Sums of squares for the XXZ chain with three-spin hopping

Each site n ∈ ℤ has a spin ½, with Pauli matrices Xₙ, Yₙ, Zₙ, and

H = Σₙ [XₙXₙ₊₁ + YₙYₙ₊₁ + 0.75 (XₙZₙ₊₁Xₙ₊₂ + YₙZₙ₊₁Yₙ₊₂) − 1.5 ZₙZₙ₊₁].

Bound the ground-state energy per site, e, by writing H as a constant plus squares.

Bounds are rounded outwards (lower ones down, upper ones up), but values after ≈ are rounded to the nearest. Gaps come from the printed numbers.

Term by term, e ≥ −5. Anticommuting terms do better: (0.75X₁Z₂X₃ + X₂X₃ + 0.75Y₃Z₄Y₅ − 1.5Z₃Z₄)² = 4.375, which leaves Y₁Y₂, so e ≥ −√4.375 − 1 ≥ −3.092.

A square A†A has a nonnegative mean, and a Pauli string's lies in [−1, 1]. Write ≃ for equality once summed over translates.
A = 8 + 4Y₂Y₃ − 6Z₂Z₃ + X₃X₄ + 3Y₁Z₂Y₃ + 3X₃Z₄X₅ has A†A = 135 + 48X₂X₃ + 64Y₂Y₃ − 96Z₂Z₃ + 16X₃X₄ + 48Y₁Z₂Y₃ + 48X₃Z₄X₅ ≃ 135 + 64X₁X₂ + 64Y₁Y₂ − 96Z₁Z₂ + 48X₁Z₂X₃ + 48Y₁Z₂Y₃.
The summand of H is then ≃ 0.015625 A†A − 2.109375, so e ≥ −2.109375.

A better choice:
B = 1 + X₁X₂ + Y₁Y₂ − Z₁Z₂ has B†B = 4 + 4X₁X₂ + 4Y₁Y₂ − 4Z₁Z₂.
C = 7 − 2Z₂Z₃ − 2Z₃Z₄ + 5X₁Z₂X₃ + 5Y₁Z₂Y₃ has C†C = 107 − 28Z₂Z₃ − 28Z₃Z₄ − 50Z₁Z₃ + 8Z₂Z₄ + 70X₁Z₂X₃ + 70Y₁Z₂Y₃ ≃ 107 − 56Z₁Z₂ − 42Z₁Z₃ + 70X₁Z₂X₃ + 70Y₁Z₂Y₃.
D = 7 + 3Y₂Y₃ − 3Z₂Z₃ + 3X₃X₄ − 3Z₃Z₄ + 3Y₁Z₂Y₃ + 3X₃Z₄X₅ has D†D = 103 + 18X₂X₃ + 42Y₂Y₃ − 42Z₂Z₃ + 42X₃X₄ + 18Y₃Y₄ − 42Z₃Z₄ + 18Z₂Z₄ + 42Y₁Z₂Y₃ + 42X₃Z₄X₅ ≃ 103 + 60X₁X₂ + 60Y₁Y₂ − 84Z₁Z₂ + 18Z₁Z₃ + 42X₁Z₂X₃ + 42Y₁Z₂Y₃.
The summand of H is then ≃ (3/32) B†B + (1/224) C†C + (1/96) D†D − 647/336, so e ≥ −647/336 ≈ −1.9256.

A better choice:
E = 11 − iX₁Y₂ + iY₁X₂ + 6X₂X₃ + 6Y₂Y₃ − 5Z₂Z₃ − 2Z₃Z₄ − 4Z₁Z₃ + 5X₁Z₂X₃ + 5Y₁Z₂Y₃ has E†E = 290 + 38Z₁Z₂ + 182X₂X₃ + 182Y₂Y₃ − 182Z₂Z₃ − 44Z₃Z₄ − 138Z₁Z₃ + 20Z₂Z₄ + 16Z₁Z₄ + 62X₁X₂Z₃ + 162X₁Z₂X₃ + 62Y₁Y₂Z₃ + 162Y₁Z₂Y₃ ≃ 290 + 182X₁X₂ + 182Y₁Y₂ − 188Z₁Z₂ − 118Z₁Z₃ + 16Z₁Z₄ + 62X₁X₂Z₃ + 162X₁Z₂X₃ + 62Y₁Y₂Z₃ + 162Y₁Z₂Y₃.
F = 7 + 2iX₁Y₂ − 2iY₁X₂ + 2Y₂Y₃ − 4Z₂Z₃ + 3X₃X₄ − 3Z₃Z₄ + Z₁Z₃ + 3Y₁Z₂Y₃ + 3X₃Z₄X₅ has F†F = 114 − 16Z₁Z₂ + 16X₂X₃ + 40Y₂Y₃ − 56Z₂Z₃ + 42X₃X₄ + 18Y₃Y₄ − 42Z₃Z₄ + 14Z₁Z₃ + 24Z₂Z₄ − 6Z₁Z₄ − 20X₁X₂Z₃ − 6X₁Z₂X₃ − 20Y₁Y₂Z₃ + 34Y₁Z₂Y₃ + 42X₃Z₄X₅ ≃ 114 + 58X₁X₂ + 58Y₁Y₂ − 114Z₁Z₂ + 38Z₁Z₃ − 6Z₁Z₄ − 20X₁X₂Z₃ + 36X₁Z₂X₃ − 20Y₁Y₂Z₃ + 34Y₁Z₂Y₃.
The summand of H is then ≃ 0.00276 E†E + 0.0086 F†F − 1.7808 − 0.00112 X₁X₂ − 0.00112 Y₁Y₂ − 0.00072 Z₁Z₂ − 0.00112 Z₁Z₃ + 0.00744 Z₁Z₄ + 0.00088 X₁X₂Z₃ − 0.00672 X₁Z₂X₃ + 0.00088 Y₁Y₂Z₃ + 0.01048 Y₁Z₂Y₃, so e ≥ −1.81128, after subtracting the sizes of the leftover strings.

Matrix-product states of bond dimension χ give e ≤ −1.578 (χ = 2), −1.582 (χ = 4) and −1.583 (χ = 8 to 32). From its unrounded means, the best has ⟨E†E⟩ = 11 and ⟨F†F⟩ = 19.1. With their weights these contribute 0.030 + 0.164 = 0.194 to its excess of about 0.228 over −1.81128, and the leftover strings the rest. The best product state found has −1.5383, which puts the correlation energy at about 0.0447. Gaps to −1.583 below are fractions of that.

A semidefinite program finds the best squares built from all strings, of limited length, in a window of sites, with leftover terms of H bounded by their size:

most factors | most sites spanned | window | strings | e ≥ | gap | time
1 | 1 | 4 | 13 | −5 | 76× | 0.02 s
1 | 1 | 12 | 37 | −5 | 76× | 0.03 s
2 | 2 | 4 | 40 | −1.788 | 459% | 0.03 s
2 | 2 | 10 | 112 | −1.667 | 188% | 0.2 s
2 | 3 | 6 | 100 | −1.667 | 188% | 0.1 s
3 | 3 | 4 | 112 | −1.75001 | 374% | 0.09 s
3 | 3 | 6 | 208 | −1.667 | 188% | 0.5 s
2 | 3 | 10 | 184 | −1.627 | 98% | 0.6 s
3 | 3 | 8 | 304 | −1.627 | 98% | 4 s
3 | 4 | 6 | 397 | −1.667 | 188% | 3 s

So −1.627 ≤ e ≤ −1.583. The lower bound comes from the row (3, 3, 8), by a separate certificate that is not printed. The row (2, 3, 10) falls from −1.627 to −1.645 when the squares may not use YₙYₙ₊₁ anywhere, −1.645 without XₙXₙ₊₁, −1.639 without XₙYₙ₊₁, −1.639 without YₙXₙ₊₁, −1.638 without the identity, −1.637 without ZₙZₙ₊₁, −1.635 without XₙYₙ₊₂ and −1.634 without Zₙ. Other strings, which it uses no more than these, were not tested.

uncertified mean | best row's optimum | trial state
XₙXₙ₊₁ | −0.273 | −0.255
YₙYₙ₊₁ | −0.273 | −0.250
XₙZₙ₊₁Xₙ₊₂ | −0.269 | −0.233
YₙZₙ₊₁Yₙ₊₂ | −0.269 | −0.228
ZₙZₙ₊₁ | 0.451 | 0.489
ZₙZₙ₊₂ | 0.452 | 0.495
ZₙZₙ₊₃ | 0.458 | 0.509
XₙXₙ₊₁Zₙ₊₂ | 0.269 | 0.240
YₙYₙ₊₁Zₙ₊₂ | 0.269 | 0.236